Bounds on the pair-binding energy of a nine-site piece of the triangular lattice in the attractive Hubbard model

The sites, with one orbital each, lie on a triangular grid:

   1   2
 3       4   5
   6   7   8
         9

The 12 nearest-neighbour bonds are 1–2, 4–5, 6–7–8–9, 1–3, 2–4, 3–6, 4–7, 4–8, 5–8 and 7–9. The Hamiltonian is H = −t Σ hᵢⱼ + U Σ nᵢ↑nᵢ↓, where hᵢⱼ = Σσ (c†ᵢσ cⱼσ + h.c.) hops along a bond. Here t = 1 and U = −1, so energies are in units of t.

E(N) is the lowest energy of this finite lattice model with N electrons and any spin. We bound Δ = E(8) + E(6) − 2E(7).

Bounds are rounded outwards (lower ones down, upper ones up). Differences and percentages come from the printed numbers.

The one-electron levels are −3.113, −1.600, −1.194, −0.295, 0, 1.173, 1.295, 1.540 and 2.194, so seven free electrons leave an open shell, with one in the orbital at −0.295. Site by site, the frontier orbital is (0.26, 0.34, −0.26, −0.16, −0.54, −0.34, 0.16, 0, 0.54) at −0.295.

energy | N = 6 | N = 7 | N = 8 | second difference
free electrons | −11.814 | −12.109 | −12.404 | 0.000
least interaction energy | −3 | −3 | −4 | −1
best determinant found (upper bounds) | −12.870 | −13.440 | −14.229 | −0.219
Lanczos vector (upper bounds) | −12.974 | −13.558 | −14.400 | −0.258

The Lanczos vectors have spins 0, 1/2 and 0. To prove Δ < 0, a lower bound on E(7) must exceed the mean of its neighbours' upper bounds, −13.687. For each N we minimize ⟨H⟩ over moments for which ⟨A†B⟩ is a positive semidefinite matrix and ⟨A†(Σnᵢ − N)⟩ = 0, averaging over the symmetry (1↔3, 2↔6, 4↔7, 5↔9), and verify the dual solution in interval arithmetic. For N = 7 every multiplet has a member with total Sᶻ = ½, so that is fixed too. At odd N, operators that lead to an impossible sector are set to annihilate the state. Rung 0 draws A and B from 1, cᵢσ, nᵢ, nᵢ↑nᵢ↓, cᵢ↑cᵢ↓ and the spins Sᵢ, and each later rung adds a family, all together with adjoints, spin-rotated images and i ↔ j.

rung | added | most moments | seconds | E(6) ≥ | E(7) ≥ | E(8) ≥ | Δ ≥ | Δ ≤
0 | – | 263 | 0.2 | −14.814 | −15.109 | −16.404 | −4.102 | 2.844
1 | nᵢ↓cᵢ↑ on the 9 sites | 375 | 0.2 | −13.072 | −13.733 | −14.613 | −0.569 | 0.092
2 | c†ⱼ↓cᵢ↑cᵢ↓ on the 12 bonds | 939 | 1 | −13.052 | −13.688 | −14.589 | −0.525 | 0.002
3 | nᵢcⱼ↑ on the 12 bonds | 1823 | 4.2 | −13.012 | −13.622 | −14.481 | −0.377 | −0.130
4 | c†ᵢσ cⱼσ′ and cᵢσ cⱼσ′ on the 12 bonds | 2571 | 9.2 | −13.010 | −13.618 | −14.476 | −0.370 | −0.138
5 | Sᶻᵢcⱼ↑ + S⁻ᵢcⱼ↓ on the 12 bonds | 3792 | 32 | −12.991 | −13.597 | −14.448 | −0.323 | −0.180

Rung 3 is the first to prove Δ < 0 at these digits, so no chemical potential makes N = 7 the ground state. Moving one electron between two separate copies that hold 7 each lowers their total energy by 0.180 to 0.323. The last brackets on the three energies are 0.017, 0.039 and 0.048 wide, which makes that on Δ 0.143 wide, or 55% of the trial states' |Δ|.

Rung 4 gives these bounds when it is told less about the sector. With only the mean number fixed, it admits an equal mixture of 6 and 8 electrons, so no list of operators could prove Δ < 0.

rung 4 with | E(6) ≥ | E(7) ≥ | E(8) ≥ | Δ ≥ | Δ ≤
no condition on Sᶻ | −13.010 | −13.788 | −14.476 | −0.370 | 0.202
only ⟨Σnᵢ⟩ = N | −13.010 | −13.789 | −14.476 | −0.370 | 0.204

These are some of the last rung's uncertified moments, with the symmetry-averaged trial states' in brackets.

moment | N = 6 | N = 7 | N = 8
⟨n₁⟩ | 0.800 (0.800) | 0.856 (0.856) | 0.915 (0.908)
⟨n₂⟩ | 0.818 (0.821) | 0.890 (0.896) | 1.014 (1.016)
⟨n₄⟩ | 0.709 (0.710) | 0.746 (0.744) | 0.762 (0.748)
⟨n₅⟩ | 0.368 (0.364) | 0.707 (0.705) | 1.006 (1.033)
⟨n₈⟩ | 0.610 (0.610) | 0.604 (0.597) | 0.604 (0.590)
Σ⟨nᵢ↑nᵢ↓⟩ | 1.314 (1.283) | 1.650 (1.575) | 2.249 (2.173)

Around other electron numbers, rung 4 gives:

N | E(N) ≥ | E(N) ≤ | Δ ≥ | trial Δ | Δ ≤
3 | −8.080 | −8.078 | – | – | –
4 | −10.040 | −10.024 | 0.545 | 0.573 | 0.605
5 | −11.423 | −11.397 | −0.256 | −0.204 | −0.152
6 | −13.010 | −12.974 | 0.907 | 0.993 | 1.065
7 | −13.618 | −13.558 | −0.370 | −0.258 | −0.138
8 | −14.476 | −14.400 | 0.323 | 0.441 | 0.593
9 | −14.859 | −14.801 | −0.287 | −0.165 | −0.049
10 | −15.413 | −15.367 | 1.042 | 1.167 | 1.259
11 | −14.833 | −14.766 | – | – | –